Replacing the long-range repulsion in an acyclic C₁₀H₁₂ non-Kekulé diradical by a short-range lower bound

The molecule is C₁₀H₁₂, with the SMILES [CH2]C([CH2])=CC(=C)C=CC=C. Its 10 carbons, numbered in that order, have one π orbital each, and the nine bonds are 1–2–3, 4–5–6, 7–8–9–10, 2–4 and 5–7. The Hamiltonian is H = −t Σ hᵢⱼ + U Σ nᵢ↑nᵢ↓ + Σ Vᵢⱼ(nᵢ − 1)(nⱼ − 1), where hᵢⱼ = Σσ (c†ᵢσ cⱼσ + h.c.) hops along a bond. Here t = 2.4 eV and U = 8 eV. The geometry is idealized as flat, with bonds of 1.4 Å and 120° angles; 1–2–4–5, 2–4–5–7, 4–5–7–8, 5–7–8–9 and 7–8–9–10 are trans. The last sum has each pair of atoms once. At r Å apart, Vᵢⱼ is the screened form U/(2√(1 + 0.6117r²)) rounded to 0.01 eV, which at the shortest distances gives 2.70 eV at 1.40 Å, 1.87 eV at 2.42 Å and 1.66 eV at 2.80 Å.

E₀ is the lowest energy of this finite Pariser–Parr–Pople model with 10 π electrons. How much of the repulsion can a short-range model keep, while staying below it as an operator?

Bounds are rounded outwards (lower ones down, upper ones up), and the uniform repulsion W is rounded down. Errors come from the printed numbers.

Up to one-body terms the repulsion is ½Σᵢⱼ Vᵢⱼnᵢnⱼ, with Vᵢᵢ = U. Some of its rows are:
atom 1: 8.00, 2.70, 1.87, 1.87, 1.31, 1.16, 1.02, 0.82, 0.69, 0.59
atom 2: 2.70, 8.00, 2.70, 2.70, 1.87, 1.66, 1.31, 1.02, 0.82, 0.69
atom 3: 1.87, 2.70, 8.00, 1.87, 1.66, 1.87, 1.16, 0.98, 0.78, 0.68
atom 4: 1.87, 2.70, 1.87, 8.00, 2.70, 1.87, 1.87, 1.31, 1.02, 0.82
atom 5: 1.31, 1.87, 1.66, 2.70, 8.00, 2.70, 2.70, 1.87, 1.31, 1.02
atom 6: 1.16, 1.66, 1.87, 1.87, 2.70, 8.00, 1.87, 1.66, 1.16, 0.98
atom 7: 1.02, 1.31, 1.16, 1.87, 2.70, 1.87, 8.00, 2.70, 1.87, 1.31
atom 8: 0.82, 1.02, 0.98, 1.31, 1.87, 1.66, 2.70, 8.00, 2.70, 1.87

Put xᵢ = nᵢ − 1, so that Σxᵢ = 0; all eigenvalues below are on such neutral vectors. If V − W is positive semidefinite on them, dropping ½x·(V − W)x can only lower the energy. This is Onsager's argument, and it leaves the repulsion W and a one-body potential. The simpler model's ground state, tried in the full H, also gives an upper bound. A uniform on-site W can be as large as V's least eigenvalue, 4.706 eV, whose charge pattern is (0.08, −0.38, 0.10, 0.43, −0.63, 0.25, 0.35, −0.23, 0.08, −0.05). With W = 4.7 eV, the dropped term's mean in H's numerical ground state is spread over V's eigenvectors as follows.

eigenvalue v | ⟨x²⟩ along it | ½(v − 4.7)⟨x²⟩
4.706 | 0.5345 | 0.002
4.813 | 0.4961 | 0.028
4.964 | 0.4777 | 0.063
5.342 | 0.4217 | 0.135
5.810 | 0.2194 | 0.122
6.149 | 0.2213 | 0.160
6.544 | 0.2102 | 0.194
8.189 | 0.1053 | 0.184
11.120 | 0.0355 | 0.114

A small semidefinite program then chooses, for each of three ranges, a W that is positive semidefinite on neutral vectors and makes that mean nearly least, and V − W ⪰ 0 is checked exactly after rounding. The table has each entry where some W isn't 0.

atom or pair | V | W on-site | W up to one bond | W up to two bonds
1 | 8.00 | 6.13 | 6.06 | 7.31
2 | 8.00 | 4.15 | 5.75 | 6.87
3 | 8.00 | 5.69 | 5.52 | 6.35
4 | 8.00 | 5.34 | 5.42 | 6.38
5 | 8.00 | 4.18 | 5.38 | 5.47
6 | 8.00 | 5.19 | 5.68 | 5.33
7 | 8.00 | 5.04 | 5.31 | 5.87
8 | 8.00 | 4.68 | 4.99 | 6.57
9 | 8.00 | 4.58 | 6.04 | 7.02
10 | 8.00 | 5.67 | 6.66 | 6.83
1–2 | 2.70 | 0 | 0.77 | 1.91
2–3 | 2.70 | 0 | 0.58 | 1.44
2–4 | 2.70 | 0 | 0.51 | 1.37
4–5 | 2.70 | 0 | 0.41 | 0.69
5–6 | 2.70 | 0 | 0.45 | 0.30
5–7 | 2.70 | 0 | 0.45 | 0.64
7–8 | 2.70 | 0 | 0.18 | 0.98
8–9 | 2.70 | 0 | 0.33 | 1.61
9–10 | 2.70 | 0 | 1.18 | 1.71
1–3 | 1.87 | 0 | 0 | 0.95
1–4 | 1.87 | 0 | 0 | 0.86
2–5 | 1.87 | 0 | 0 | 0.23
3–4 | 1.87 | 0 | 0 | 0.45
4–6 | 1.87 | 0 | 0 | −0.09
4–7 | 1.87 | 0 | 0 | 0.25
5–8 | 1.87 | 0 | 0 | 0.15
6–7 | 1.87 | 0 | 0 | −0.09
7–9 | 1.87 | 0 | 0 | 0.50
8–10 | 1.87 | 0 | 0 | 0.82

Each interacting model's energy is certified by Barta's inequality in Lieb's cone of spin-reflection-positive states, in about 0.2 s. The best determinant found, with Sᶻ = 1, gives −15.271 eV, which is 1.478 eV above the last row's upper bound. Errors are measured from that bound, as shares of this correlation energy.

W | largest eigenvalue of V − W | dropped term's mean in H's state | Σ⟨nᵢ↑nᵢ↓⟩ in the simpler model | E₀ ≥ | E₀ ≤ | lower bound's error
none (Hartree) | 11.12 | 7.398 | degenerate | −26.567 | – | 664%
uniform on-site | 6.42 | 1.002 | 1.49 | −17.829 | −16.663 | 73%
on-site | 6.12 | 0.693 | 1.44 | −17.491 | −16.696 | 50%
up to one bond | 4.40 | 0.393 | 1.41 | −17.159 | −16.733 | 28%
up to two bonds | 1.64 | 0.186 | 1.38 | −16.940 | −16.746 | 13%
all of V | 0.00 | 0.000 | 1.36 | −16.750 | −16.749 | –

Cutting V off in the fluctuations x, while keeping the one-body potential, isn't safe. Taking U alone or U and the bonds' Vᵢⱼ as W leaves least eigenvalues of −3.29 and −3.96 eV in V − W, and gives energies of about −13.691 and −16.554 eV, both above E₀.